Casimir bounds for a Heisenberg magnet on a graph of six sites and seven bonds

Site i has spin sᵢ and spin vector Sᵢ (ħ = 1). Enclose the lowest eigenvalue E₀ of
  (a) H = 3S₁·S₂ + 3S₁·S₃ + 3S₂·S₃ + 4S₃·S₄ + 3S₄·S₅ + 3S₄·S₆ + 4S₅·S₆, with all spins 1/2
  (b) H = S₁·S₂ + 2S₁·S₃ + 2S₂·S₃ + S₃·S₄ + 2S₄·S₅ + 2S₄·S₆ + S₅·S₆, with all spins 1
  (c) H = S₁·S₂ + S₁·S₃ + S₂·S₃ + S₃·S₄ + S₄·S₅ + S₄·S₆ + S₅·S₆, with spin 1 on sites 1, 2, 5 and 6; 1/2 on sites 3 and 4

(a) Giving each term its own lowest eigenvalue, E₀ ≥ −69/4. Larger blocks can do better, and the addition of angular momenta solves some of them.

If the spins of two groups of sites add up to p ≥ q, the scalar product of their spin vectors is at least −q(p + 1). Allowing stars (a site with some of its neighbours), write H as the sum of the left sides in
  3S₅·S₆ ≥ −3·(1/2)·(3/2) = −9/4
  (3/2)S₁·(S₂ + S₃) ≥ −(3/2)·(1/2)·2 = −3/2
  (3/2)S₂·(S₁ + S₃) ≥ −3/2
  (3/2)S₃·(S₁ + S₂ + S₄) ≥ −(3/2)·(1/2)·(5/2) = −15/8
  (5/2)S₄·(S₃ + S₅ + S₆) ≥ −(5/2)·(1/2)·(5/2) = −25/8
  (1/2)S₅·(S₄ + S₆) ≥ −(1/2)·(1/2)·2 = −1/2
  (1/2)S₆·(S₄ + S₅) ≥ −1/2
The shared terms add up: 3 + 1/2 + 1/2 = 4 for S₅·S₆; 3/2 + 3/2 = 3 for S₁·S₂, S₁·S₃, S₂·S₃; 3/2 + 5/2 = 4 for S₃·S₄; 5/2 + 1/2 = 3 for S₄·S₅, S₄·S₆. So E₀ ≥ −45/4 = −11.25.

Over all pairs of a group with total spin S, Σ Sᵢ·Sⱼ = [S(S+1) − Σ sᵢ(sᵢ+1)]/2. Allowing fully connected groups, write H as the sum of the left sides in
  4S₃·S₄ ≥ −4·(1/2)·(3/2) = −3
  S₅·S₆ ≥ −(1/2)·(3/2) = −3/4
  3[S₁·S₂ + S₁·S₃ + S₂·S₃] ≥ 3(3/4 − 3·(3/4))/2 = −9/4
  3[S₄·S₅ + S₄·S₆ + S₅·S₆] ≥ −9/4
Here 1 + 3 = 4 for S₅·S₆. So E₀ ≥ −33/4 = −8.25.

For an upper bound, take the state with
  the singlets S₁·S₂ = S₃·S₄ = S₅·S₆ = −3/4
A bond between separate factors of the state gives ⟨Sᵢᶻ⟩⟨Sⱼᶻ⟩. This gives ⟨H⟩ = 3·(−3/4) + 4·(−3/4) + 4·(−3/4) = −33/4 = −8.25. The bounds meet, so E₀ = −33/4 = −8.25.

(b) Term by term, E₀ ≥ −22.

Allowing stars, write H as the sum of the left sides in
  (1/2)S₁·(S₂ + S₃) ≥ −(1/2)·1·3 = −3/2
  (1/2)S₂·(S₁ + S₃) ≥ −3/2
  (3/2)S₃·(S₁ + S₂) ≥ −(3/2)·1·3 = −9/2
  (1/2)S₄·(S₅ + S₆) ≥ −3/2
  S₄·(S₃ + S₅ + S₆) ≥ −1·4 = −4
  (1/2)S₅·(S₄ + S₆) ≥ −3/2
  (1/2)S₆·(S₄ + S₅) ≥ −3/2
Here 1/2 + 1/2 = 1 for S₁·S₂, S₅·S₆; 1/2 + 3/2 = 2 for S₁·S₃, S₂·S₃; 1/2 + 1 + 1/2 = 2 for S₄·S₅, S₄·S₆. So E₀ ≥ −16.

Allowing fully connected groups, write H as the sum of the left sides in
  S₃·(S₁ + S₂ + S₄) ≥ −4
  S₄·(S₅ + S₆) ≥ −1·3 = −3
  S₁·S₂ + S₁·S₃ + S₂·S₃ ≥ (0 − 3·2)/2 = −3
  S₄·S₅ + S₄·S₆ + S₅·S₆ ≥ −3
Here 1 + 1 = 2 for S₁·S₃, S₂·S₃, S₄·S₅, S₄·S₆. So E₀ ≥ −13.

For an upper bound, take the state with
  S₁ + S₂ (spin 2) and S₃ coupled to spin 1 down, with scalar product −3 and ⟨S₁ᶻ⟩ = ⟨S₂ᶻ⟩ = −3/4, ⟨S₃ᶻ⟩ = 1/2
  S₅ + S₆ (spin 2) and S₄ coupled to spin 1 up, with scalar product −3 and ⟨S₄ᶻ⟩ = −1/2, ⟨S₅ᶻ⟩ = ⟨S₆ᶻ⟩ = 3/4
In a group of sites at its largest spin p, Sᵢ acts as sᵢ/p times the group's spin, and an inner bond gives sᵢsⱼ. The moments follow from a rule: if spins p and q are coupled to total spin S with Sᶻ = S, the first has the mean z component [S(S+1) + p(p+1) − q(q+1)]/(2S + 2). This gives ⟨H⟩ = 1 + 2·(−3/2) + 2·(−3/2) + (1/2)·(−1/2) + 2·(−3/2) + 2·(−3/2) + 1 = −41/4 = −10.25.

Hence −13 ≤ E₀ ≤ −10.25, a gap of 27% of the trial energy's depth below the spectrum's mean (at 0). Numerically (uncertified) E₀ ≈ −10.6596, so the lower bound has 85% of the slack.

(c) Term by term, E₀ ≥ −35/4.

Allowing stars, write H as the sum of the left sides in
  (1/2)S₁·(S₂ + S₃) ≥ −(1/2)·1·(5/2) = −5/4
  (1/2)S₂·(S₁ + S₃) ≥ −5/4
  (1/2)S₃·(S₁ + S₂ + S₄) ≥ −(1/2)·(1/2)·(7/2) = −7/8
  (1/2)S₄·(S₃ + S₅ + S₆) ≥ −7/8
  (1/2)S₅·(S₄ + S₆) ≥ −5/4
  (1/2)S₆·(S₄ + S₅) ≥ −5/4
Here 1/2 + 1/2 = 1 for S₁·S₂, S₁·S₃, S₂·S₃, S₃·S₄, S₄·S₅, S₄·S₆, S₅·S₆. So E₀ ≥ −27/4 = −6.75.

Allowing fully connected groups, write H as the sum of the left sides in
  S₃·S₄ ≥ −(1/2)·(3/2) = −3/4
  S₁·S₂ + S₁·S₃ + S₂·S₃ ≥ (3/4 − 2·2 − 3/4)/2 = −2
  S₄·S₅ + S₄·S₆ + S₅·S₆ ≥ (3/4 − 3/4 − 2·2)/2 = −2
So E₀ ≥ −19/4 = −4.75.

For an upper bound, take the state with
  the singlets S₁·S₂ = S₅·S₆ = −2, S₃·S₄ = −3/4
This gives ⟨H⟩ = −2 − 3/4 − 2 = −19/4 = −4.75. The bounds meet, so E₀ = −19/4 = −4.75.